A lower bound worked in full for nitryl chloride (NO₂Cl), (4e, 3o)

The model geometry is planar C2v, with these bond lengths in Å: N–Cl 1.88; each N–O 1.18. Angle: O1–N–O2 133°. H is the Coulomb Hamiltonian of 4 electrons in the 3 natural orbitals of a ¹A₁ CASSCF/cc-pVDZ solution, with 18 inner orbitals (10 a₁, 2 b₁, 6 b₂) kept full.

Orbitals (C2v labels; main atomic weights):
1 (b₁): π(N–O); N 2p 56%, O 2p 43%
2 (a₂): nonbonding π; O 2p 99%
3 (b₁): π*(N–O); O 2p 54%, N 2p 42%

With E_pq = Σ_σ a†_pσ a_qσ, and leaving out the constant energy of the nuclei and inner orbitals, H = Σ h_pq E_pq + ½ Σ (pq|rs)(E_pq E_rs − δ_qr E_ps). The integrals below, rounded to whole millihartrees (mEh), define this finite model, whose lower bounds say nothing about the continuum. Those not related to them by permutation symmetry are zero.
h₁₁ = −2083, h₂₂ = −1789, h₃₃ = −1578, h₁₃ = 36
(11|11) = 530, (22|22) = 515, (33|33) = 536, (11|22) = 449, (11|33) = 511, (22|33) = 494
(12|12) = 133, (13|13) = 124, (23|23) = 180
(11|13) = −62, (12|23) = 146, (13|22) = 71, (13|33) = −5

Enclose its lowest singlet energy E by a trial state and a certificate short enough to check.

Energy bounds are rounded outwards (lower ones down, upper ones up), and floors on eigenvalues are rounded down. Gaps come from the printed energies.

The determinant Φ with occupations |220⟩ has E₀ = 2h₁₁ + 2h₂₂ + (11|11) + (22|22) + 4(11|22) − 2(12|12) = −5169. These orthogonal functions have its spin:
E₃₂²Φ/2, with coupling to Φ (23|23) = 180, lies −2h₂₂ + 2h₃₃ − (22|22) + (33|33) − 4(11|22) + 4(11|33) + 2(12|12) − 2(13|13) = 709 above it
E₃₁²Φ/2, with coupling to Φ (13|13) = 124, lies −2h₁₁ + 2h₃₃ − (11|11) + (33|33) − 4(11|22) + 4(22|33) + 2(12|12) − 2(23|23) = 1102 above it
On Φ and these, H − E₀ has the lower triangle [0; 180, 709; 124, 133, 1102]. The coefficients 1, −0.22, −0.08 give E ≤ −5169 − 52.99/1.0548 ≤ −5219.23. Full CI, which is numerically exact, gives E ≤ −5219.247, so the correlation energy E₀ − E is 50.247 mEh.

On 4 electrons, H is a sum over pairs of K = (h + h′)/3 + v, where h and h′ act on the pair's two electrons and v is their repulsion. A singlet has on average 3 singlet and 3 triplet pairs. Each costs at least K's lowest eigenvalue for its spin (the D condition). The normalized pair 11 has 2×(−2083)/3 + 530 = −858.7, and 12 has (−2083 − 1789)/3 + 449 ± 133. Here are K's blocks, as rounded lower triangles, each with a floor on its eigenvalues that was proved by exact elimination.
Singlet 11, 13, 22, 33: [−858.7; −70.7, −585.3; 133.0, 206.5, −677.7; 124.0, 9.9, 180.0, −516.0] ≥ −1000.0
Singlet 12, 23: [−708.7; 229.0, −448.3] ≥ −842.0
Triplet 12, 23: [−974.7; 63.0, −808.3] ≥ −995.9
Triplet 13: at least −833.4
So E ≥ −3×1000.0 − 3×995.9 = −5987.7, a gap of 1529% of the correlation energy.

Holes give the Q condition. The full shell has the Fock elements F₁₁ = −2083 + 530 + 2×449 − 133 + 2×511 − 124 = 110, F₂₂ = −1789 + 515 + 2×449 − 133 + 2×494 − 180 = 299, F₃₃ = −1578 + 536 + 2×511 − 124 + 2×494 − 180 = 664 and F₁₃ = −35, and the energy tr(h + F) = −4377. Its 2 holes have −F for h and the same repulsion, and form one singlet pair.
Singlet 11, 13, 22, 33: [310.00; −38.18, −139.00; 133.00, 206.48, −83.00; 124.00, 42.43, 180.00, −792.00] ≥ −842.25
Singlet 12, 23: [173.00; 252.00, −289.00] ≥ −399.86
So E ≥ −4377 − 842.25 = −5219.25, which is exact but for rounding, since any state of one pair is allowed.